Cutting a C₂₄H₁₈ dication with four hexagons into fragments: lower bounds in the Hubbard model

The neutral parent is C₂₄H₁₈, with the SMILES C=CC(=Cc1cccc2ccc3ccccc3c12)c1ccccc1. Its 24 carbons, numbered in that order, have one π orbital each, and the 27 bonds are 1–2–…–18, 19–20–21–22–23–24, 3–19, 5–18, 9–18, 12–17 and 19–24. The Hamiltonian is H = −t Σ hᵢⱼ + U Σ nᵢ↑nᵢ↓, where hᵢⱼ = Σσ (c†ᵢσ cⱼσ + h.c.) hops along a bond. Here t = 1 and U = 4, so energies are in units of t.

We bound E₀, the lowest energy of this finite lattice model with 22 π electrons, using interacting pieces of at most six atoms.

Bounds are rounded outwards (lower ones down, upper ones up), unless marked “about”. Gaps and percentages come from the printed numbers.

From above, the best determinant found, which breaks spin symmetry with |n↑ − n↓| up to 0.87, gives −14.088 and a matrix-product state of bond dimension 300 gives E₀ ≤ −17.685, with a hopping energy of −26.5. For a lower bound, put xᵢ = nᵢ − 1 and qᵢ = xᵢ²/2. Since Σxᵢ = −2, the on-site terms equal 4Σqᵢ − 4, and any multiple μ(Σxᵢ + 2) can be subtracted. If H is cut into pieces, E₀ is at least the sum of their lowest eigenvalues, each taken over all electron numbers N and spins S (Anderson's bound).

Start with the bonds. Each term is shared equally among those of the 27 pieces that contain it. Here μ = −2.4, which leaves a constant of 0.8. Like pieces share a row.

piece | how many | N, S | energy ≥
−h₁₂ + 4q₁ + 2q₂ + 2.4x₁ + 1.2x₂ | 1 | 1, 1/2 | −1.305
−h₂₃ + 2q₂ + (4/3)q₃ + 1.2x₂ + 0.8x₃ | 11 | 2, 0 | −1.350
−h₃,₁₉ + (4/3)(q₃ + q₁₉) + 0.8(x₃ + x₁₉) | 5 | 2, 0 | −1.442
−h₆₇ + 2(q₆ + q₇) + 1.2(x₆ + x₇) | 10 | 2, 0 | −1.237

So E₀ ≥ 0.8 − 1.305 − 11×1.350 − 5×1.442 − 10×1.237 = −34.935. The pieces' ground states disagree: ⟨q₂⟩ is 0.158 in {2, 3} but 0.225 in {1, 2} (the symmetry-averaged trial state has 0.125). Moving a little of a term to the piece where it contributes the higher energy raises the sum.

The next table tunes the shares, then adds a free-electron piece that spans the whole graph (its minimum is −Σ|one-electron levels|), and then lets overlapping pieces trade terms Sᵢ·Sⱼ, xᵢxⱼ and longer hops that cancel in the sum. Each entry has its own tuned μ. A piece that lies inside a larger one is dropped. A linking piece is a bond that those rings miss, with its neighbours if that makes at most six.

pieces | how many | atoms in each | equal | tuned | free piece | trades | gap/hopping energy | seconds
bonds | 27 | 2 | −34.85 | −34.57 | −27.35 | −27.35 | 36% | 5.7
stars (an atom and its neighbours) | 23 | 3–4 | −23.06 | −21.52 | −21.52 | −21.28 | 14% | 10
connected triples | 37 | 3 | −25.17 | −23.97 | −23.21 | −22.50 | 18% | 18
hexagons with linking pieces | 8 | 5–6 | −21.28 | −20.08 | −19.97 | −19.69 | 7.6% | 28
connected sets of four | 59 | 4 | −24.74 | −20.85 | −20.85 | −20.46 | 10% | 100
bonds with all their neighbours | 26 | 4–6 | −22.81 | −20.36 | −20.36 | −19.84 | 8.1% | 76

For the hexagons with linking pieces, the three steps remove 33%, 3% and 8% of the equal shares' gap. Without the free piece, the tuned bonds do worse than simply dropping U, which gives about −32.06.

Here is a whole certificate on the hexagons with linking pieces, with the shares from the column “tuned” rounded. Here μ = −1.3, which leaves a constant of −1.4. One piece is left with no terms. A piece's slack is its mean in the trial state less its bound.

piece | copies | N, S | energy ≥ | slack
−h₁₂ − 0.9h₂₃ − 0.5(h₃₄ + h₃,₁₉) + 4q₁ + 3.8q₂ + 2.6q₃ + 0.8q₄ + 0.7q₁₉ + 1.3(x₁ + x₂) + 0.7x₃ + 0.2x₄ + 0.1x₁₉ | 1 | 4, 0 | −1.961 | 0.179
−0.1h₂₃ − 0.2(h₃₄ + h₁₉,₂₀ + h₁₉,₂₄) − 0.5h₃,₁₉ + 0.2(q₂ + q₂₀ + q₂₄) + 1.1q₃ + 0.4q₄ + 1.4q₁₉ + 0.4(x₃ + x₁₉) + 0.1x₄ | 1 | 6, 0 | −0.846 | 0.173
−0.3h₃₄ − h₄₅ − 0.5h₅₆ − 0.7h₅,₁₈ + 0.3q₃ + 2.8q₄ + 3.1q₅ + 0.4q₆ + 0.5q₁₈ + 0.2x₃ + x₄ + 0.9x₅ + 0.1(x₆ + x₁₈) | 1 | 4, 1 | −1.873 | 0.325
−0.5h₅₆ − 0.3(h₅,₁₈ + h₉,₁₈) − (h₆₇ + h₇₈ + h₈₉) + 0.9(q₅ + q₁₈) + 3.6q₆ + 4(q₇ + q₈) + 2q₉ + 0.4x₅ + 1.2x₆ + 1.3(x₇ + x₈) + 0.5x₉ + 0.3x₁₈ | 1 | 5, 1/2 | −2.830 | 0.358
−(h₉,₁₀ + h₁₀,₁₁ + h₁₁,₁₂ + h₁₇,₁₈) − 0.7h₉,₁₈ − 0.5h₁₂,₁₇ + 2q₉ + 4(q₁₀ + q₁₁) + 1.9q₁₂ + 2.3q₁₇ + 2.6q₁₈ + 0.8x₉ + 1.3(x₁₀ + x₁₁) + 0.7x₁₂ + 0.6x₁₇ + 0.9x₁₈ | 1 | 6, 0 | −3.891 | 0.900
−(h₁₂,₁₃ + h₁₃,₁₄ + h₁₄,₁₅ + h₁₅,₁₆ + h₁₆,₁₇) − 0.5h₁₂,₁₇ + 2.1q₁₂ + 4(q₁₃ + q₁₄ + q₁₅ + q₁₆) + 1.7q₁₇ + 0.6x₁₂ + 1.3(x₁₃ + x₁₄ + x₁₅ + x₁₆) + 0.7x₁₇ | 1 | 6, 0 | −3.769 | 0.454
−0.8(h₁₉,₂₀ + h₁₉,₂₄) − (h₂₀,₂₁ + h₂₁,₂₂ + h₂₂,₂₃ + h₂₃,₂₄) + 1.9q₁₉ + 3.8(q₂₀ + q₂₄) + 4(q₂₁ + q₂₂ + q₂₃) + 0.8x₁₉ + 1.3(x₂₀ + x₂₁ + x₂₂ + x₂₃ + x₂₄) | 1 | 5, 1/2 | −3.603 | 0.098

So E₀ ≥ −1.4 − 1.961 − 0.846 − 1.873 − 2.830 − 3.891 − 3.769 − 3.603 = −20.173. The slacks add up to 2.487, which is this certificate's gap up to rounding, and 36% of that lies in the piece on {9, 10, 11, 12, 17, 18}. The best entry in the table of all the cuts gives −19.69 ≤ E₀ ≤ −17.685.